Bound states of a network with five attractive vertices and four leads

The wires are AB, AC, AD, BE, CD, DF of length 1; CF of length 3. Half-infinite leads start at A, B, D and E. A continuous ψ has the energy ∫ψ′² + Σαψ(vertex)², with α = −3/2 at E; α = −1 at A, B and F; α = −1/2 at C; α = 0 at D. Count the levels λ = −κ² below the continuum, and bound them.

Bounds on λ and κ are rounded outwards (lower ones down, upper ones up), and for the supersolution κ coth κℓ is rounded down and κ/sinh κℓ up. Percentages and factors come from the printed bounds, and are rounded up.

For given vertex values, named after the vertices, the least energy is approached with ψ linear on the wires and nearly constant on the leads:

2A² + B² + 11C²/6 + 3D² − E²/2 + F²/3 − 2AB − 2AC − 2AD − 2BE − 2CD − 2CF/3 − 2DF
= −(1/2)(E + 2B)² + 3(B − A/3)² + (5/3)(A − 3C/5 − 3D/5)² + (37/30)(C − 48D/37 − 10F/37)² + (12/37)(D − 53F/12)² − (73/12)F².

With two negative squares, there are exactly two negative levels.

Cutting every wire at its midpoint lowers all levels, and forcing ψ = 0 at a vertex's neighbours raises the lowest. Either way, each attractive vertex is left at the centre of a star, whose κ solves one equation.

vertex | cut star | pinned star
A | κ[1 + 3 tanh(κ/2)] = 1, κ ≤ 0.553 | unbound: Σ1/ℓ = 3 ≥ 1
B | κ[1 + 2 tanh(κ/2)] = 1, κ ≤ 0.624 | unbound: Σ1/ℓ = 2 ≥ 1
C | κ[2 tanh(κ/2) + tanh(3κ/2)] = 1/2, κ ≤ 0.469 | unbound: Σ1/ℓ = 7/3 ≥ 1/2
E | κ[1 + tanh(κ/2)] = 3/2, κ ≤ 1.021 | κ[1 + coth(κ)] = 3/2, κ ≥ 0.437
F | κ[tanh(κ/2) + tanh(3κ/2)] = 1, κ ≤ 0.816 | unbound: Σ1/ℓ = 4/3 ≥ 1

So −1.05 ≤ λ₁ ≤ −0.190.

For given vertex values, the least energy plus κ²∫ψ² is a quadratic form. Its matrix Q has the diagonal α + κ×(leads) + Σκ coth κℓ and the off-diagonals −κ/sinh κℓ. At κ = 0.77, (κ coth κℓ, κ/sinh κℓ) is (1.190, 0.908) for ℓ = 1; (0.785, 0.155) for ℓ = 3. Rounded down and applied to (20, 52, 11, 9, 103, 11), Q gives

A: 3.340×20 − 0.908×(52 + 11 + 9) = 1.424
B: 2.150×52 − 0.908×(20 + 103) = 0.116
C: 2.665×11 − 0.908×(20 + 9) − 0.155×11 = 1.278
D: 4.340×9 − 0.908×(20 + 11 + 11) = 0.924
E: 0.460×103 − 0.908×52 = 0.164
F: 0.975×11 − 0.155×11 − 0.908×9 = 0.848

Such a positive vector with no negative row (a supersolution) makes Q positive semidefinite, so λ₁ ≥ −0.5929. In general Q has one negative pivot for each level below −κ². Take the pivots from A to F.

At κ = 0.767 they are 3.33, 1.90, 2.38, 3.46, 0.0059, 0.108, and at 0.766 the negative one is F's −0.27, so −0.5883 ≤ λ₁ ≤ −0.5867.
At κ = 0.458 they are 2.66, 1.25, 1.71, 2.05, −0.885, 0.0020, and at 0.457 the negative ones are E's −0.89 and F's −0.00083, so −0.20977 ≤ λ₂ ≤ −0.20884.

Against those upper bounds, κ² of the deepest cut stars overstates the binding energies by at most 78% and a factor of 3.2, and the supersolution, with κ set just above the numerical ground state's, overstates the first by at most 1.1%.

With R the inverse of the zero-energy form's matrix, changing one α by −1/Rᵥᵥ makes that form singular, and a level passes through zero.

vertex | α | Rᵥᵥ | the count becomes
A | −1 | 24/73 | 3 for α < −97/24 ≈ −4.04
B | −1 | 27/73 | 3 for α < −100/27 ≈ −3.70
C | −1/2 | 6/73 | 3 for α < −38/3
D | 0 | −9/73 | 1 for α ≥ 73/9 ≈ 8.11
E | −3/2 | −38/73 | 1 for α ≥ 8/19 ≈ 0.421
F | −1 | −12/73 | 1 for α ≥ 61/12 ≈ 5.08